Pairing of 18 active spin-½ fermions in an evenly spaced ladder of 6-fold levels: quasi-spin bounds

The model keeps five levels at ε = 0, 1, 2, 3, 4 (in model units), with room for Ω = 3, 3, 3, 3, 3 time-reversed pairs. All 18 spin-½ fermions are paired (seniority 0). With p_j pairs in level j, and S₊ = Σ S_j₊ creating a pair in any state,
H = 2 p₂ + 4 p₃ + 6 p₄ + 8 p₅ − G S₊S₋, G = 0.4.
Bound the lowest energy E in this sector.

Bounds are rounded outwards (lower ones down, upper ones up), and the terms that go into them to the safe side. Gaps come from the printed numbers, unless stated otherwise.

The levels are quasi-spins 3/2, 3/2, 3/2, 3/2, 3/2, with S_j₊S_j₋ = p_j(Ω_j − p_j + 1). The Fermi sea p = (3, 3, 3, 0, 0) gives E ≤ 18 − 0.4·(3·1 + 3·1 + 3·1) = 14.4. The total quasi-spin is ≤ 15/2, so its Casimir gives S₊S₋ ≤ 9·7 = 63 and E ≥ 18 − 0.4·63 = −7.2. The state φ that attains 63 fills each level to 3/5, and has energy (3/5)·60 − 25.2 ≤ 10.80.

Pair vibrations (RPA). Close the lowest three levels, with nine pairs and energy 18. Let b = S_j₋/√Ω_j above and S_j₊/√Ω_j below. Then b†b is at most the number of excitations and [b, b†] ≤ 1, so Bogoliubov's sum of squares for true bosons, if stable, still bounds H from below. Give the bosons the coupling 0.11, and bound the other 0.29 of G by the Casimir. The modes solve
3/z + 3/(z − 2) + 3/(z − 4) + 3/(6 − z) + 3/(8 − z) = 1/0.11.
At z = 4.738 the left side is at most 0.6332 + 1.0957 + 4.0651 + 2.3772 + 0.9197 < 1/0.11, so this chemical potential is stable, and the roots below that are ≤ 0.28, 2.362 and 4.738. Their shifts from the closed levels give the zero-point energy, so E ≥ 18 − (0.28 − 0) − (2.362 − 2) − (4.738 − 4) − 0.29·63 ≥ −1.65.

Cauchy–Schwarz. Here the hole ordering S₊S₋ = S₋S₊ + 3 does better. With weights w = 0.15, 0.2, 0.2, 0.21, 0.24 of sum 1, S₋S₊ ≤ Σ S_j₋S_j₊/w_j, so H ≥ Σ f_j(p_j) − 1.2 with convex f_j:
f₁ = −(0.4/0.15)(p + 1)(3 − p), increments −2.67, 2.67, 8.00
f₂ = 2 p − (0.4/0.2)(p + 1)(3 − p), increments 0, 4.00, 8.00
f₃ = 4 p − (0.4/0.2)(p + 1)(3 − p), increments 2.00, 6.00, 10.00
f₄ = 6 p − (0.4/0.21)(p + 1)(3 − p), increments 4.10, 7.90, 11.71
f₅ = 8 p − (0.4/0.24)(p + 1)(3 − p), increments 6.33, 9.67, 13.00
The 9 smallest increments end at 7.90 (next: 8.00) and give p = (2, 2, 2, 2, 1), so E ≥ −8 − 2 + 2 + 6.285 + 1.333 − 1.2 ≥ −1.59.

Two-level pieces. Write H as a sum of four pieces, each with one step of the spectrum and a share of G, so that E is at least the sum of their minima. With q pairs above level k, a piece is tridiagonal in q, for two quasi-spins that Perron–Frobenius makes maximal.
k | piece | quasi-spins | q | lowest ≥
1 | 2 q − 0.04 S₊S₋ | 3/2, 6 | 6 to 9 | 10.099
2 | 2 q − 0.12 S₊S₋ | 3, 9/2 | 3 to 9 | 1.380
3 | 2 q − 0.144 S₊S₋ | 9/2, 3 | 0 to 6 | −3.649
4 | 2 q − 0.096 S₊S₋ | 6, 3/2 | 0 to 3 | −4.100
Piece 1 has diagonal (10.2, 12.16, 14.28, 16.56) and off-diagonal −0.04·(√126, √160, √108). Shifted by −10.099, its pivots are 0.101, 0.0650, 0.240, 5.7 > 0.
Piece 2 has diagonal (2.76, 3.92, 5.56, 7.68, 10.28, 13.36, 16.92) and off-diagonal −0.12·(12, √250, √288, √252, √160, √54). Shifted by −1.380, its pivots are 1.38, 1.04, 0.710, 0.457, 0.957, 9.57, 15 > 0.
Piece 4 has diagonal (−3.456, −2.128, −0.416, 1.68) and off-diagonal −0.096·(√108, √160, √126). Shifted by 4.100, its pivots are 0.644, 0.426, 0.226, 0.65 > 0.
Summing all four, E ≥ 3.73.

Barta. No off-diagonal element of H is positive, so E is at least the least local energy Hψ/ψ of any ψ > 0. With the amplitude Π x_j^p_j on each placement of the 9 pairs, Hψ/ψ = Σ 2ε_j p_j − G[9 + (Σ p_j/x_j)(Σ (Ω_j − p_j) x_j)]. For x = 1, 0.81, 0.64, 0.42, 0.32, the five lowest of the 135 fillings p and the highest are
(3, 3, 3, 0, 0): 18 − 0.4·(9 + 11.392·2.22) ≥ 4.28
(0, 0, 3, 3, 3): 54 − 0.4·(9 + 21.206·5.43) ≥ 4.34
(3, 0, 0, 3, 3): 42 − 0.4·(9 + 19.518·4.35) ≥ 4.43
(3, 3, 0, 3, 0): 24 − 0.4·(9 + 13.847·2.88) ≥ 4.44
(0, 1, 2, 3, 3): 52 − 0.4·(9 + 20.878·5.26) ≥ 4.47
(0, 3, 3, 0, 3): 42 − 0.4·(9 + 17.767·4.26) ≥ 8.12
So E ≥ 4.28.

The projected BCS state (S₁₊ + 0.76 S₂₊ + 0.54 S₃₊ + 0.37 S₄₊ + 0.26 S₅₊)⁹|0⟩/9! has a squared norm of about 0.243, the t⁹ coefficient of (1 + t)³ (1 + 0.5776 t)³ (1 + 0.2916 t)³ (1 + 0.1369 t)³ (1 + 0.0676 t)³. It has ⟨p⟩ ≈ 2.60, 2.36, 1.92, 1.31, 0.798 and, from unrounded values, Σ 2ε_j⟨p_j⟩ ≤ 26.6718 and ⟨S₊S₋⟩ ≥ 51.9187, so E ≤ 26.6718 − 0.4·51.9187 ≤ 5.905. Barta's least and greatest local energies Hψ/ψ for a converged ψ > 0 (135 components, 20 ms) give 5.891 ≤ E ≤ 5.892, with ⟨p⟩ ≈ 2.61, 2.37, 1.93, 1.31, 0.792. That upper bound is a gain of 8.508 on the sea, of which this projected state misses 0.15%.

The column G = 0.4 gives the gap from each lower bound above to 5.892, as a share of that gain. The other two use their own gains, and retuned, unrounded bounds.
method | G = 0.1 | G = 0.4 | G = 1.6 | time
Casimir | 2541% | 154% | 24% | <1 ms
bosons | 29% | 89% | 16% | 0.1 s
Cauchy–Schwarz | 455% | 88% | 49% | 40 ms
two-level pieces | 270% | 25% | 1.1% | 50 ms
Barta | 260% | 19% | 0.79% | 20 ms